Delsarte–Yudin and Cohn–Woo three-point bounds for 23 particles on the sphere S² with the exponential repulsion exp(−5r)

N = 23 classical particles lie on the unit sphere in ℝ³, and r is the chord between two. The energy E sums exp(−5r) over all 253 pairs, and E₀ is its minimum.

Bounds are rounded outwards (lower ones down, upper ones up). The percentages that pairs and triples leave or close come from the printed bounds, and shares of the slack are rounded so that they add up.

Write exp(−5r) as f(t), with t = x·y = 1 − r²/2. The zonal polynomials of S² are P₁ = t, P₂ = (3t² − 1)/2, P₃ = (5t³ − 3t)/2, P₄ = (35t⁴ − 30t² + 3)/8, P₅ = (63t⁵ − 70t³ + 15t)/8, P₆ = (231t⁶ − 315t⁴ + 105t² − 5)/16, … By the addition theorem, each structure factor S_k = 1 + (2/23) Σ_pairs P_k(t) is a sum of squares. For h = Σ c_k P_k,
E = 264.5 c₀ − 11.5 h(1) + Σ_pairs (f − h) + 11.5 Σ_(k≥1) c_k S_k,
so E₀ ≥ 264.5 c₀ − 11.5 h(1) if h ≤ f and c₁, c₂, … ≥ 0.

Where should h touch f? The uniform moments are ⟨t^j⟩ = 0, 1/3, 0, 1/5, 0, 1/7, 0, 1/9, … If S₁ to S_m vanished, a particle's 22 partners would have Σ t^j = 23⟨t^j⟩ − 1 = −1, 20/3, −1, 18/5, −1, 16/7, −1, 14/9, … up to j = m. Rule m, the Gauss or Radau quadrature for these sums, puts w partners at each root t of a polynomial. As f's derivatives are nonnegative, its Hermite interpolant there is an h ≤ f. Each has c_k ≥ 0, and proves E₀ ≥ 11.5 Σ w f. The last column is the rule's own 1 + Σ w P_(m+1)(t), which no real configuration can make negative. All entries are calculated from the unrounded t and w.
m | polynomial | t (w) | f(t) | lower bound | S_(m+1)
1 | 22t + 1 | −1/22 (22) | 0.0007245 | 0.18 | −9.9
2 | (t + 1)(63t − 17) | −1 (5.46), 0.270 (16.54) | 4.540×10⁻⁵, 0.002376 | 0.454 | −10
3 | 57t² + 6t − 17 | −0.601 (10.86), 0.496 (11.14) | 0.0001300, 0.006605 | 0.862 | −6.6
4 | (t + 1)(85t² − 22t − 17) | −1 (2.39), −0.336 (11.05), 0.595 (8.57) | 4.540×10⁻⁵, 0.0002820, 0.01111 | 1.131 | −6.3
5 | 70t³ + 15t² − 36t − 3 | −0.794 (5.84), −0.082 (9.48), 0.661 (6.67) | 7.705×10⁻⁵, 0.0006401, 0.01633 | 1.328 | −3.8
6 | (t + 1)(385t³ − 45t² − 165t + 9) | −1 (1.26), −0.627 (6.69), 0.054 (8.25), 0.689 (5.81) | 4.540×10⁻⁵, 0.0001212, 0.001031, 0.01943 | 1.4048 | −2.2
7 | 245t⁴ + 140t³ − 150t² − 60t + 9 | −0.899 (2.96), −0.491 (6.21), 0.119 (7.35), 0.699 (5.48) | 5.865×10⁻⁵, 0.0001782, 0.001312, 0.02063 | 1.4259 | 1.9
At m = 8, the rule has a root outside (−1, 1). Rule 7 has S₉ = 7.0, S₁₀ = −0.90, S₁₁ = −1.7, S₁₂ = 1.4, S₁₃ = −0.024. Imposing S_k ≥ 0 up to k = 24 gives 1.4309.

For an explicit h of degree 5, round the nodes to −0.8, −0.8, −0.1, −0.1, 0.65, 0.65 (doubled where h is tangent). Calculated unrounded and shown to 5 decimals, f's divided differences are
order 0: 0.00008, 0.00008, 0.0006, 0.0006, 0.01525, 0.01525
order 1: 0.0002, 0.00075, 0.00203, 0.01953, 0.09112
order 2: 0.00079, 0.00182, 0.02334, 0.09546
order 3: 0.00148, 0.01484, 0.09617
order 4: 0.00921, 0.05609
order 5: 0.03233
h = 0.00008 + 0.0002(t + 0.8) + 0.00079(t + 0.8)² + 0.00148(t + 0.8)²(t + 0.1) + 0.00921(t + 0.8)²(t + 0.1)² + 0.03233(t + 0.8)²(t + 0.1)²(t − 0.65)
= 0.00076 + 0.00115t − 0.00349t² + 0.01159t³ + 0.04639t⁴ + 0.03233t⁵
= 0.00887 + 0.02196 P₁ + 0.02418 P₂ + 0.01901 P₃ + 0.0106 P₄ + 0.00411 P₅.
Here f − h = (t + 0.8)²(t + 0.1)²(t − 0.65)² f⁽⁶⁾(ξ)/720 ≥ 0, h(1) = 0.08873 and E₀ ≥ 1.32.

Could real particles follow rule 7? Call its shells A, B, C, D. The polynomials ℓ_a = Σ ℓ_ak P_k that are 1 on shell a and 0 on the others are 0.1028 − 0.4247 P₁ + 0.3287 P₂ − 0.6022 P₃, 0.344 − 0.1754 P₁ + 0.1821 P₂ + 1.3508 P₃, 0.2164 − 0.1949 P₁ − 1.2799 P₂ − 1.1119 P₃, 0.3368 + 0.795 P₁ + 0.7691 P₂ + 0.3633 P₃. Sums of their products would be uniform averages, so a pair in shell c, at t, would carry 23 Σ ℓ_ak ℓ_bk P_k(t)/n_k − ℓ_a(1)δ_bc − ℓ_b(1)δ_ac triangles with the other sides a and b, where n_k = 1, 3, 5, 7 counts harmonics. The table uses the unrounded t and ℓ, and takes each triangle on one of its sides.
ab on c | Gram determinant | count
AA on A | −2.876 | −0.012
AB on A | −1.649 | 0.044
AC on A | −0.437 | −0.094
AD on A | 0.025 | 2.023
BB on A | −0.722 | −0.184
BC on A | 0.042 | 3.02
BD on A | 0.079 | 3.331
CC on A | 0.138 | 4.282
CD on A | −0.46 | 0.141
DD on A | −1.662 | −0.012
BB on B | 0.042 | 1.824
BC on B | 0.562 | 1.928
BD on B | 0.367 | 1.546
CC on B | 0.717 | 1.677
CD on B | 0.175 | 2.304
DD on B | −0.696 | 0.045
CC on C | 0.961 | 1.536
CD on C | 0.503 | 1.67
DD on C | 0.126 | 1.808
DD on D | 0.218 | 2.013
The count is negative for AA on A, AC on A, BB on A and DD on A. The count is positive, although a negative determinant forbids the triangle, for AB on A, CD on A and DD on B.

For three distinct particles x, y, z let u = x·y, v = x·z, p = y·z − uv and q = (1 − u²)(1 − v²). The zonal polynomials of the azimuths about x become Q₀ = 1, Q₁ = p, Q₂ = 2p² − q, Q₃ = 4p³ − 3pq, Q₄ = 8p⁴ − 8p²q + q², Q₅ = 16p⁵ − 20p³q + 5pq², … Averaged over triples, M_k[i, j] = 21⟨u^i v^j Q_k⟩ + ⟨u^(i+j) (1 − u²)^k⟩ is positive semidefinite, by the same addition theorem, and the Gram determinant requires q ≥ p². A semidefinite program adds this up to total degree D, and interval arithmetic verifies its bound.
D | moments | nearest shells t (w) with w > 0.06, uncertified | lower bound | seconds
14 | 146 | …, −0.09 (0.4), −0.001 (3.6), 0.21 (4), 0.66 (0.1), 0.7 (5.3) | 1.4310 | 3.5
16 | 203 | …, −0.03 (3.1), 0.18 (4.6), 0.41 (0.3), 0.69 (3.6), 0.72 (1.8) | 1.4344 | 11

The best of 1000 numerical descents has, numerically, the point group D3, 5 kinds of site (6 + 6 + 6 + 3 + 2) and the Delaunay coordinations 5 (×12), 6 (×11), with t from −1 to 0.752. Its verified energy gives 1.4344 ≤ E₀ ≤ 1.4530. Pairs alone leave 1.5% of the upper bound. Triples close 0.5% of that at D = 14 and 15.8% at D = 16, leaving 1.3%.

At D = 16 the gain over pairs (uncertified) falls to 94% without q ≥ p², 90% without M₀, 18% without M₁, 38% without M₂, 32% without M₃, 90% without M₄ and 86% without M₅. These tests don't cover the other constraints. S₁ to S₁₀ are 0, 0.00083, 0, 0.00068, 0, 0.0043, 0, 2.9, 4.6, 0 in the relaxed optimum (where 0 means under 10⁻⁴) and 0, 0.0016, 0.0029, 0.0099, 0.0047, 0.025, 0.21, 3.1, 3.4, 0.65 in the trial. On the trial, the certificate's slack comes from penalized triangles (61%), the S_k (8%), M₁ (7%), M₅ (6%), M₀ (6%) and smaller terms (12%). No pair's slack can exceed the gap, so interval bounds on it show that a ground state has every r ≥ 0.35.